A lower bound from overlapping impurity models for adenine in the Hubbard model

The molecule is C₅H₅N₅, with the SMILES Nc1ncnc2[nH]cnc12. Its 10 heavy atoms, numbered in that order, have one π orbital each, and the 11 bonds are 1–2–…–10, 2–10 and 6–10. The Hamiltonian is H = −t Σ hᵢⱼ + Σ εᵢnᵢ + U Σ nᵢ↑nᵢ↓, where hᵢⱼ = Σσ (c†ᵢσ cⱼσ + h.c.) hops along a bond. Here t = 1 and U = 1.5, so energies are in units of t. The site energy εᵢ is −2.25 on nitrogens 1 and 7, −0.5 on nitrogens 3, 5 and 9, and 0 elsewhere.

We bound E₀, the lowest energy of this finite lattice model with 12 π electrons, by writing H as small impurity models plus free electrons.

Bounds are rounded outwards (lower ones down, upper ones up). Gaps and their percentages come from the printed numbers.

The Hückel levels are −3.143, −2.772, −1.918, −1.570, −1.086, −0.658, 0.794, 1.015, 1.271 and 2.068, so 12 free electrons close a shell below a gap of 1.452. The best determinant found gives −16.463 and a Lanczos vector of spin 0 over 44,100 determinants gives E₀ ≤ −16.736. The difference, 0.273, serves as the correlation energy.

Let P be the spin-summed density matrix of free electrons at a temperature τ, with the two-electron atoms 1 and 7 raised by U/2. For τ = 0.3, the best of seven tried for single atoms, the chemical potential is 0.09 and the occupations, each rounded from its full value, are over 1.99 (×3), 1.99, 1.95, 1.81, 0.15, 0.07, 0.03 and under 0.01. In P, atom i is tied to just one other orbital, its bath fᵢ ∝ Σ Pᵢⱼcⱼ over j ≠ i. Since 1.5n↑n↓ = 0.75(n − 1)² + 0.75(n − 1), we take from H, for each atom, the two-orbital piece 0.75(nᵢ − 1)² − vΣσ(c†ᵢσfᵢσ + h.c.) + a(nᵢ − 1) + b(Σσ f†ᵢσfᵢσ − 1), with fᵢ normalized. What remains has no interaction, and the lowest energies of all the parts add up to a lower bound, although the fᵢ overlap. A piece's lowest energy is taken over all electron numbers. Below, fᵢ is row i of 100P, rounded and without its smallest entries; v, a and b are tuned; and the slack is the piece's mean in the trial state less its bound.

atom | fᵢ ∝ | v | a | b | energy ≥ | slack
1 | 43c₂ − 19c₃ − 13c₁₀ + 11c₅ − 8c₆ + 7c₈ − 4c₄ − 4c₉ | 0.05 | −0.9 | −0.01 | −0.1700 | 0.003
2 | 58c₃ + 51c₁₀ + 43c₁ − 22c₅ − 13c₈ + 10c₆ | 0.46 | −0.29 | −0.42 | −0.6224 | 0.033
3 | 62c₄ + 58c₂ − 20c₆ − 19c₁ − 13c₅ − 9c₉ + 8c₇ + 3c₈ | 0.63 | −0.82 | −0.4 | −0.9771 | 0.017
4 | 64c₅ + 62c₃ − 22c₁₀ + 11c₈ − 7c₇ + 6c₉ − 4c₁ − 4c₆ | 0.45 | −0.3 | −0.41 | −0.6028 | 0.027
5 | 64c₄ + 54c₆ − 22c₂ − 13c₃ − 13c₇ + 11c₁ − 5c₈ | 0.47 | −0.68 | −0.35 | −0.6620 | 0.025
6 | 55c₁₀ + 54c₅ + 44c₇ − 21c₈ − 20c₃ − 12c₉ + 10c₂ − 8c₁ − 4c₄ | 0.57 | −0.19 | −0.23 | −0.8255 | 0.027
7 | 50c₈ + 44c₆ − 22c₉ − 14c₁₀ − 13c₅ + 8c₃ − 7c₄ | 0.39 | −1.52 | −0.16 | −0.9624 | 0.005
8 | 70c₉ + 50c₇ − 21c₆ − 13c₂ − 13c₁₀ + 11c₄ + 7c₁ − 5c₅ + 3c₃ | 0.37 | −0.23 | −0.31 | −0.4561 | 0.033
9 | 70c₈ + 50c₁₀ − 22c₇ − 12c₆ − 9c₃ + 6c₄ − 4c₁ | 0.48 | −0.61 | −0.15 | −0.7043 | 0.019
10 | 55c₆ + 51c₂ + 50c₉ − 22c₄ − 14c₇ − 13c₁ − 13c₈ | 0.5 | −0.19 | −0.11 | −0.6945 | 0.033

The 10 pieces add up to at least −6.6771. H's one-body matrix less theirs has eigenvalues e = −1.6032, −1.3005, −0.2219, −0.0241, 0.6756, 0.6771, 0.6780, 0.6844, 1.0322 and 1.6825, and the remainder is Σ e(n − 1) over those orbitals, plus Σεᵢ + (U/2)(12 − 10) = −4.5. With 12 electrons Σ e(n − 1) is at least −5.875, so E₀ ≥ −4.5 − 5.875 − 6.6771 = −17.0521. The 10 pieces' slacks add up to 0.222, which is 70% of the 0.3161 between this and the upper bound. The pieces take so much hopping that the gap at the Fermi level shrinks from 1.452 to almost nothing in the remainder.

With P unrounded, τ sets how far the baths reach. A piece can also be a bond with its baths (orthogonalized to it and each other), any one-body terms and tuned shares of U. Each bound is found and verified in about 0.2 s for atoms and 1.0 s for bonds, and gaps are shares of the correlation energy.

τ | neighbours' share of Σ Pᵢⱼ², i ≠ j | E₀ ≥ from 10 atoms | gap | E₀ ≥ from 11 bonds | gap
0.1 | 85% | −17.088 | 129% | −16.844 | 40%
0.2 | 86% | −17.071 | 123% | −16.838 | 37%
0.3 | 88% | −17.046 | 114% | −16.838 | 37%
0.5 | 93% | −17.052 | 116% | −16.843 | 39%
0.7 | 96% | −17.125 | 142% | −16.853 | 43%
1 | 98% | −17.231 | 181% | −16.877 | 52%
2 | 99.6% | −17.359 | 228% | −16.926 | 70%

Without baths, the bounds and gaps are −19.153 (885%) for atoms, −18.366 (597%) for bonds, −17.527 (290%) for triples and −17.100 (133%) for connected sets of four. At best, −16.838 ≤ E₀ ≤ −16.736.